# Turning a rounded numerical certificate into a proof: one C–N σ bond and one lone pair of allylamine with its C3–N bond stretched to 2.05 Å

Allylamine (C₃H₇N, SMILES C=CCN, with its heavy atoms numbered from the left), with its C3–N bond stretched from 1.46 to 2.05 Å. We keep 4 electrons in 3 localized RHF/6-31G* orbitals, and freeze the other 28. Filled in the mean field: 1 = sp(N), 2 = σ(C3–N). Empty: 3 = σ*(C3–N).

H = Σ h_pq E_pq + ½ Σ (pq|rs) (E_pq E_rs − δ_qr E_ps), where E_pq = a†_p↑ a_q↑ + a†_p↓ a_q↓. It is defined by these rounded integrals, in units of 5 millihartree, with h_pq = h_qp and (pq|rs) = (qp|rs) = (rs|pq). Any others are zero.
h11 = −420, h22 = −376, h33 = −289, h12 = −28, h13 = 11, h23 = 68
(11|11) = 147, (11|22) = 91, (11|33) = 86, (22|22) = 107, (22|33) = 102, (33|33) = 109
(12|12) = 6, (13|13) = 6, (23|23) = 33
(11|12) = 4, (11|13) = −2, (11|23) = −32, (22|12) = 6, (22|13) = −5, (22|23) = −10, (33|12) = 4, (33|13) = −5, (33|23) = 1
(12|13) = −6, (12|23) = −1

Proved bounds are rounded outwards, and the gaps between them come from the printed numbers. Means, estimates and other approximate numbers below are rounded one at a time, so a list of them can miss its exact total in the last digit, and one that shows as zero may just be small.

Let E be the lowest energy of 4 electrons with total spin 0. A numerical solver can find a sum of squares that nearly equals H − L, but its output is inexact, so it proves nothing as it stands. The aim is to repair it while giving up as little of L as possible. We keep very few digits here, so that the cost of each step shows.

## A trial state

H is small enough to diagonalize numerically, so we use the ground state and its energy to choose a short trial state, allowing up to nine configurations and 30 determinants in all. For an upper bound, mix these configurations, where |↑↓2⟩ means a†_1↑ a†_2↓ a†_3↑ a†_3↓ acting on the vacuum, and so on:
φ1 = |220⟩
φ2 = |202⟩
φ3 = |↑↓2⟩ − |↓↑2⟩
φ4 = |022⟩
φ5 = |2↑↓⟩ − |2↓↑⟩
The determinant |220⟩ has the energy −2·420 − 2·376 + 147 + 107 + 4·91 − 2·6 = −986. By the Slater–Condon rules, the lower triangle of ⟨φi|H + 986|φj⟩ is
φ1: 0
φ2: 33, 156
φ3: 0, −32, 310
φ4: 6, 6, −28, 214
φ5: 0, 22, −2, 12, 210
Take ψ = 50 φ1 − 10 φ2 − φ3 − φ4 + φ5. Then ⟨ψ|H + 986|ψ⟩ = −18302 and ⟨ψ|ψ⟩ = 2605, so E ≤ −986 − 18302/2605 ≤ −993.02.

## The solver's answer

Let e_pqrs = E_pq E_rs − δ_qr E_ps, n_p = E_pp and T_pq = E_pq + E_qp, with numbers in place of subscripts, as in e1123, let N count the electrons, and let S² be the square of their total spin. P_pp = a_p↓ a_p↑ and P_pq = a_q↓ a_p↑ + a_p↓ a_q↑ remove singlet pairs. R_pq = (√2 a_q↑ a_p↑, a_q↓ a_p↑ + a_q↑ a_p↓, √2 a_q↓ a_p↓) removes a triplet pair. S_pq = ½ a_p† σ a_q, with σ the Pauli matrices, is a spin vector. Products of vectors are summed over their components. We give the solver a small penalty, refined over three runs, that favours using fewer operators. The solver says that H − L ≈ Σ G_XY X†Y + Z, with L = −993.08, where
Z = (N − 4)(−218.7 + 54.2 n1 + 50.8 n2 + 57.3 n3 + 7.8 T12 − 4.9 T13 − 9.5 T23) − 0.3 S²
vanishes on the states in question. G should be positive semidefinite, which would make the first part a sum of squares. It has these blocks, shown by their lower triangles.

Block 1:
P11†: 37.7
P22†: 13.7, 5
P33†: 3.8, 1.4, 0.4
P12†: −2.8, −1, −0.3, 0.2
P13†: 2.5, 0.9, 0.3, −0.2, 0.2
P23†: −2.6, −0.9, −0.3, 0.2, −0.2, 0.2

Block 2:
R12†: 0
R13†: 0, 0.4
R23†: −0.2, 2.1, 12

Block 3:
n1: 0.3
E12: −1.5, 12.3
E13: −0.2, 4.1, 18.4
E21: 0.2, −1.4, −0.5, 0.2
n2: −0.2, 1.4, 0.4, −0.2, 0.2
E23: −2.6, 7, 5.1, −0.6, 1.5, 51.2
E31: 0.1, −0.1, 0.4, 0, 0, −1.2, 0
E32: −0.5, 1.2, 0.5, −0.1, 0.3, 10.5, −0.3, 2.2
n3: −0.1, 0.1, −0.2, 0, 0.1, 2.9, −0.1, 0.6, 0.2

Block 4:
S11: 0.1
S12: −0.5, 27.6
S13: −0.8, 37.8, 52.4
S21: 0, 3.2, 4.4, 0.4
S22: 0, 2.4, 3.2, 0.3, 0.2
S23: 1.3, 12.1, 12.5, 1.9, 2.1, 36
S31: 0, −0.6, −1, −0.1, 0, 0.5, 0
S32: −0.3, −1.9, −1.8, −0.3, −0.4, −7.1, −0.1, 1.4
S33: −0.6, −0.9, 0.3, −0.3, −0.5, −12.1, −0.3, 2.4, 4.5

## What is wrong with it

First, the identity isn't exact. To find the error ε = H − L − Z − Σ G X†Y, put everything in normal order, using
P_pr†P_qs = e_pqrs + e_psrq, halved for each P with two equal indices
R_pr†R_qs = e_pqrs − e_psrq
E_qp†E_rs = e_pqrs + δ_qr E_ps
S_qp†S_rs = ¾ δ_qr E_ps − ¼ e_pqrs − ½ e_psrq
The adjoints of P and R give the same two-electron terms, along with one-electron terms and constants from their commutators. An operator and its adjoint have the same mean in a real state, so we count them together. For example, here are a few coefficients in H, less those in Z and in each block that has them:
e1222: 12 − 15.6 + 2 − 2.4 + 4.05 = 0.05
e1233: 8 − 15.6 + 0.4 − 4.2 − 0.2 + 11.8 = 0.2
e2222: 53.5 − 51.025 − 2.5 − 0.2 + 0.15 = −0.075
e2233: 102 − 108.25 − 0.2 − 12 − 0.2 + 18.45 = −0.2
e2332: 33 − 0.3 − 0.2 + 12 − 53.4 + 8.85 = −0.05
Altogether,
ε = −0.42 − 0.05 E11 − 0.15 E12 + 0.4 E13 + 0.125 E22 + 0.35 E23 + 0.35 E33 − 0.15 e1112 − 0.2 e1113 + 0.05 e1122 − 0.2 e1123 − 0.15 e1133 − 0.1 e1212 + 0.1 e1213 + 0.05 e1222 + 0.05 e1231 + 0.1 e1232 + 0.2 e1233 − 0.1 e1313 − 0.2 e1322 + 0.05 e1323 − 0.2 e1333 − 0.075 e2222 − 0.25 e2223 − 0.2 e2233 − 0.05 e2323 − 0.05 e2332 + 0.05 e2333 − 0.05 e3333

Second, an optimal G has eigenvalues at zero, and rounding pushes some of them below it. The blocks' lowest eigenvalues, rounded down and checked exactly, are −0.054, −0.025, −0.098 and −0.099.

## The crudest repair

The mean of each E is at most 2 in size, and that of each e at most 4. Adding up the sizes of the coefficients gives ε ≥ −0.42 − 2·1.425 − 4·2.625 = −13.77. A block whose lowest eigenvalue is −η is at least −η Σ X†X, and each X†X is at most its largest eigenvalue:
block 1: Σ X†X ≤ 1 + 1 + 1 + 2 + 2 + 2 = 9
block 2: Σ X†X ≤ 6 + 6 + 6 = 18
block 3: Σ X†X ≤ 4 + 2 + 2 + 2 + 4 + 2 + 2 + 2 + 4 = 24
block 4: Σ X†X ≤ 0.75 + 1.5 + 1.5 + 1.5 + 0.75 + 1.5 + 1.5 + 1.5 + 0.75 = 11.25
So E ≥ −993.08 − 13.77 − 9·0.054 − 18·0.025 − 24·0.098 − 11.25·0.099 = −1011.25175.

## Using the number of pairs

That allows every term of ε to be as bad as the limits of 2 and 4 permit, all at once, although its mean in ψ is only about −0.22. A better way is to treat ε like a Hamiltonian. For a fixed number of particles it is a constant plus a sum over pairs, with its one-particle part shared among each particle's partners. So it is at least that constant, plus the number of singlet pairs times the lowest singlet eigenvalue of that two-particle matrix, and the same for triplets. Here the electrons form 3 singlet and 3 triplet pairs, and the 2 holes 1 and 0. With the eigenvalues rounded down,
by electrons, ε ≥ −0.42 − 3·0.267 − 3·0.129 = −1.608
by holes, ε ≥ −0.92 + 0.049 = −0.871

The same method applies to the sum of the terms −η Σ X†X, whose mean in ψ is about −1.53. By electrons, it is at least −0.936 − 3·0.292 + 3·0.059 = −1.635. By holes, it is at least −1.176 − 0.405 = −1.581. So E ≥ −993.08 − 0.871 − 1.581 = −995.532.

## Letting the pair blocks absorb the errors

An error only matters in the directions where G is nearly zero. Elsewhere G can absorb it for nothing. The blocks of P and R are themselves a two-particle matrix for electrons, and those of their adjoints are one for holes. So add ε, and the terms −η Σ X†X of all the other blocks, to one of these before taking its lowest eigenvalues.
With blocks 1 and 2, by holes, the sum is at least −2.096 − 0.031 = −2.127.
So E ≥ −993.08 − 2.127 = −995.207.

## Raising only the cheap diagonal entries

Adding η to every diagonal entry of a block costs η times the mean of Σ X†X. It may be cheaper to raise only the entries that its negative directions need, and among those to prefer an X†X with a small mean in ψ.
In block 3 the means are about 4.00, 0.00, 0.00, 0.08, 3.84, 0.08, 1.92, 1.92 and 0.16. Adding 0.01 for n1, 0.04 for E21, 0.02 for n2, 0.18 for E31, 0.07 for E32 and 0.32 for n3 makes it positive.
In block 4 the means are about 0.00, 0.00, 0.00, 0.06, 0.00, 0.06, 1.44, 1.44 and 0.00. Adding 0.12 for S11, 0.09 for S12, 0.11 for S21, 0.22 for S22, 0.08 for S31, 0.05 for S32 and 0.19 for S33 makes it positive.
With these in place of the terms in η, the sum by holes is at least −2.32 + 0.23 = −2.09. So E ≥ −993.08 − 2.09 = −995.17.

## Writing out the squares instead

Another way to make a block positive is to write it as explicit squares. Complete the square on its largest diagonal entry, round the coefficients, and repeat until only rounding errors are left. Squares are positive however they are rounded, and what is left of the block joins ε.
block 3: 51.2|E23 − 0.05 n1 + 0.14 E12 + 0.1 E13 − 0.01 E21 + 0.03 n2 − 0.02 E31 + 0.21 E32 + 0.06 n3|² + 17.9|E13 + 0.19 E12 − 0.03 E21 + 0.01 n2 + 0.03 E31 − 0.03 E32 − 0.03 n3|² + 10.7|E12 − 0.11 n1 − 0.12 E21 + 0.11 n2 − 0.01 E31 − 0.02 E32 − 0.02 n3|²
block 4: 52.4|S13 − 0.02 S11 + 0.72 S12 + 0.08 S21 + 0.06 S22 + 0.24 S23 − 0.02 S31 − 0.03 S32 + 0.01 S33|² + 33|S23 + 0.05 S11 + 0.09 S12 + 0.03 S21 + 0.04 S22 + 0.02 S31 − 0.2 S32 − 0.37 S33|² + 0.17|S12 + 0.63 S11 + 0.55 S21 + 0.1 S22 + 0.56 S31 − 1.03 S32 − 1.06 S33|²
With no terms in η, the sum by holes is then at least −0.09344 − 1.074 = −1.16744. So E ≥ −993.08 − 1.16744 = −994.24744.

## What each repair costs

| repair | loss from L, in millihartree |
| --- | --- |
| adding up the sizes | 90.9 |
| counting pairs | 12.3 |
| absorbing the errors | 10.6 |
| raising only the cheap entries | 10.4 |
| writing out the squares | 5.84 |

## Result

So, rounding outwards, −994.25 ≤ E ≤ −993.02 is proved for this Hamiltonian. The window is 1.23 wide (about 6.2 millihartree). Diagonalizing in floating point gives E ≈ −993.08, which isn't part of the proof.

# The same method for one C–N σ bond and one lone pair of allylamine with its C3–N bond stretched to 3.60 Å

Allylamine (C₃H₇N, SMILES C=CCN, with its heavy atoms numbered from the left), with its C3–N bond stretched from 1.46 to 3.60 Å. We keep 4 electrons in 3 localized RHF/6-31G* orbitals, and freeze the other 28. Filled in the mean field: 1 = sp(N), 2 = σ(C3–N). Empty: 3 = σ*(C3–N).

H = Σ h_pq E_pq + ½ Σ (pq|rs) (E_pq E_rs − δ_qr E_ps), where E_pq = a†_p↑ a_q↑ + a†_p↓ a_q↓. It is defined by these rounded integrals, in units of 5 millihartree, with h_pq = h_qp and (pq|rs) = (qp|rs) = (rs|pq). Any others are zero.
h11 = −412, h22 = −276, h33 = −225, h12 = −7, h13 = 4, h23 = 85
(11|11) = 151, (11|22) = 81, (11|33) = 67, (22|22) = 74, (22|33) = 72, (33|33) = 82
(12|12) = 8, (13|13) = 6, (23|23) = 36
(11|12) = −1, (11|23) = −40, (22|12) = 2, (22|13) = −2, (22|23) = −12, (33|12) = 2, (33|13) = −2, (33|23) = 6
(12|13) = −7

Let E be the lowest energy of 4 electrons with total spin 0.

## A trial state

H is small enough to diagonalize numerically, so we use the ground state and its energy to choose a short trial state, allowing up to nine configurations and 30 determinants in all. For an upper bound, mix these configurations, where |2↑↓⟩ means a†_1↑ a†_1↓ a†_2↑ a†_3↓ acting on the vacuum, and so on:
φ1 = |220⟩
φ2 = |202⟩
φ3 = |2↑↓⟩ − |2↓↑⟩
φ4 = |↑↓2⟩ − |↓↑2⟩
φ5 = |↑2↓⟩ − |↓2↑⟩
The determinant |220⟩ has the energy −2·412 − 2·276 + 151 + 74 + 4·81 − 2·8 = −843. By the Slater–Condon rules, the lower triangle of ⟨φi|H + 843|φj⟩ is
φ1: 0
φ2: 36, 58
φ3: 0, 36, 118
φ4: 0, −8, 0, 224
φ5: 0, 0, 8, −106, 126
Take ψ = 50 φ1 − 26 φ2 + 6 φ3 − φ4 − φ5. Then ⟨ψ|H + 843|ψ⟩ = −61750 and ⟨ψ|ψ⟩ = 3252, so E ≤ −843 − 61750/3252 ≤ −861.98.

## The solver's answer

The solver says that H − L ≈ Σ G_XY X†Y + Z, with L = −862.04, where
Z = (N − 4)(−206.3 + 58.5 n1 + 28.7 n2 + 46.3 n3 + 6.3 T12 − 3.6 T13 − 9.9 T23) − 8.3 S²
vanishes on the states in question. G should be positive semidefinite, which would make the first part a sum of squares. It has these blocks, shown by their lower triangles.

Block 1:
P11†: 21.3
P22†: 9.6, 4.3
P33†: 4, 1.8, 0.8
P12†: −7.3, −3.3, −1.4, 2.5
P13†: 4.4, 2, 0.8, −1.5, 0.9
P23†: −6.1, −2.7, −1.2, 2.1, −1.3, 1.7

Block 2:
n1: 0.4
E12: 0.2, 3.5
E13: −0.4, 6.9, 15.2
E21: 0, −0.1, −0.2, 0
n2: 0, 0.1, 0.4, 0, 0
E23: −3.2, −1.2, 3, 0.2, 0.3, 24.3
E31: 0.1, 0.1, 0.2, 0, 0, −0.5, 0
E32: −1.7, −0.9, 1, 0.1, 0.1, 12.7, −0.2, 6.7
n3: −0.8, −0.5, 0.3, 0.1, 0.1, 6.3, −0.1, 3.3, 1.6

Block 3:
S11: 0.4
S12: 0.1, 25.6
S13: 0.6, 46.6, 85.3
S21: 0.1, 0.9, 1.6, 0
S22: −0.1, 1.5, 2.6, 0, 0.1
S23: 2.6, 1.3, 4.8, 0.5, −0.5, 15
S31: 0, −0.6, −1.1, 0, 0, −0.1, 0
S32: −1, 0, −1, −0.2, 0.2, −5.8, 0, 2.3
S33: −2.8, 1, −0.8, −0.4, 0.7, −16.4, 0, 6.4, 18.1

## What is wrong with it

First, the identity isn't exact.
For example, here are a few coefficients in H, less those in Z and in each block that has them:
e1231: −14 + 3 − 13.8 + 24.9 = 0.1
e1233: 4 − 12.6 + 2.6 + 0.8 + 5.1 = −0.1
e1331: 6 − 8.3 − 0.9 − 15.2 + 18.525 = 0.125
e2332: 36 − 8.3 − 1.7 − 31 + 5.025 = 0.025
e3333: 41 − 52.525 − 0.4 − 1.6 + 13.575 = 0.05
Altogether,
ε = 0.24 + 0.025 E11 − 0.15 E12 − 0.05 E13 − 0.075 E22 + 0.05 E23 − 0.075 E33 + 0.025 e1111 − 0.1 e1112 − 0.1 e1113 − 0.1 e1122 − 0.05 e1212 − 0.1 e1213 + 0.05 e1222 + 0.05 e1223 + 0.1 e1231 − 0.15 e1232 − 0.1 e1233 − 0.05 e1313 + 0.15 e1323 + 0.125 e1331 − 0.05 e2223 − 0.05 e2233 + 0.1 e2323 + 0.025 e2332 + 0.05 e3333

Second, an optimal G has eigenvalues at zero, and rounding pushes some of them below it. The blocks' lowest eigenvalues, rounded down and checked exactly, are −0.116, −0.124 and −0.142.

## The crudest repair

Adding up the sizes of the coefficients gives ε ≥ 0.24 − 2·0.425 − 4·1.525 = −6.71. A block whose lowest eigenvalue is −η is at least −η Σ X†X, and each X†X is at most its largest eigenvalue:
block 1: Σ X†X ≤ 1 + 1 + 1 + 2 + 2 + 2 = 9
block 2: Σ X†X ≤ 4 + 2 + 2 + 2 + 4 + 2 + 2 + 2 + 4 = 24
block 3: Σ X†X ≤ 0.75 + 1.5 + 1.5 + 1.5 + 0.75 + 1.5 + 1.5 + 1.5 + 0.75 = 11.25
So E ≥ −862.04 − 6.71 − 9·0.116 − 24·0.124 − 11.25·0.142 = −874.3675.

## Using the number of pairs

That allows every term of ε to be as bad as the limits of 2 and 4 permit, all at once, although its mean in ψ is only about −0.25. A better way is to treat ε like a Hamiltonian. Here the electrons form 3 singlet and 3 triplet pairs, and the 2 holes 1 and 0. With the eigenvalues rounded down,
by electrons, ε ≥ 0.24 − 3·0.221 − 3·0.21 = −1.053
by holes, ε ≥ −0.76 + 0.17 = −0.59

The same method applies to the sum of the terms −η Σ X†X, whose mean in ψ is about −2.03. By electrons, it is at least −1.044 − 3·0.496 + 3·0.09 = −2.262. By holes, it is at least −1.488 − 0.658 = −2.146. So E ≥ −862.04 − 0.59 − 2.146 = −864.776.

## Letting the pair blocks absorb the errors

The blocks of P and R are themselves a two-particle matrix for electrons, and those of their adjoints are one for holes. So add ε, and the terms −η Σ X†X of all the other blocks, to one of these before taking its lowest eigenvalues.
With block 1, by holes, the sum is at least −2.248 − 0.107 = −2.355.
So E ≥ −862.04 − 2.355 = −864.395.

## Raising only the cheap diagonal entries

In block 2 the means are about 4.00, 0.00, 0.00, 0.44, 3.10, 0.46, 1.56, 1.58 and 0.86. Adding 0.1 for n1, 0.61 for E12, 0.09 for E21, 0.07 for n2, 0.18 for E31, 0.04 for E32 and 0.16 for n3 makes it positive.
In block 3 the means are about 0.00, 0.00, 0.00, 0.33, 0.02, 0.31, 1.17, 1.15 and 0.02. Adding 0.13 for S11, 0.17 for S12, 0.17 for S21, 0.19 for S22, 0.07 for S31 and 0.43 for S33 makes it positive.
With these in place of the terms in η, the sum by holes is at least −2.08 − 0.493 = −2.573. So E ≥ −862.04 − 2.573 = −864.613.

## Writing out the squares instead

block 2: 24.3|E23 − 0.13 n1 − 0.05 E12 + 0.12 E13 + 0.01 E21 + 0.01 n2 − 0.02 E31 + 0.52 E32 + 0.26 n3|² + 14.9|E13 + 0.47 E12 − 0.02 E21 + 0.02 n2 + 0.02 E31 − 0.03 E32 − 0.03 n3|²
block 3: 85.3|S13 + 0.01 S11 + 0.55 S12 + 0.02 S21 + 0.03 S22 + 0.06 S23 − 0.01 S31 − 0.01 S32 − 0.01 S33|² + 18.1|S33 − 0.15 S11 + 0.08 S12 − 0.02 S21 + 0.04 S22 − 0.9 S23 + 0.35 S32|²
With no terms in η, the sum by holes is then at least −0.27108 − 0.333 = −0.60408. So E ≥ −862.04 − 0.60408 = −862.64408.

## What each repair costs

| repair | loss from L, in millihartree |
| --- | --- |
| adding up the sizes | 61.6 |
| counting pairs | 13.7 |
| absorbing the errors | 11.8 |
| raising only the cheap entries | 12.9 |
| writing out the squares | 3.02 |

## Result

So, rounding outwards, −862.65 ≤ E ≤ −861.98 is proved for this Hamiltonian. The window is 0.67 wide (about 3.4 millihartree). Diagonalizing in floating point gives E ≈ −862.04, which isn't part of the proof.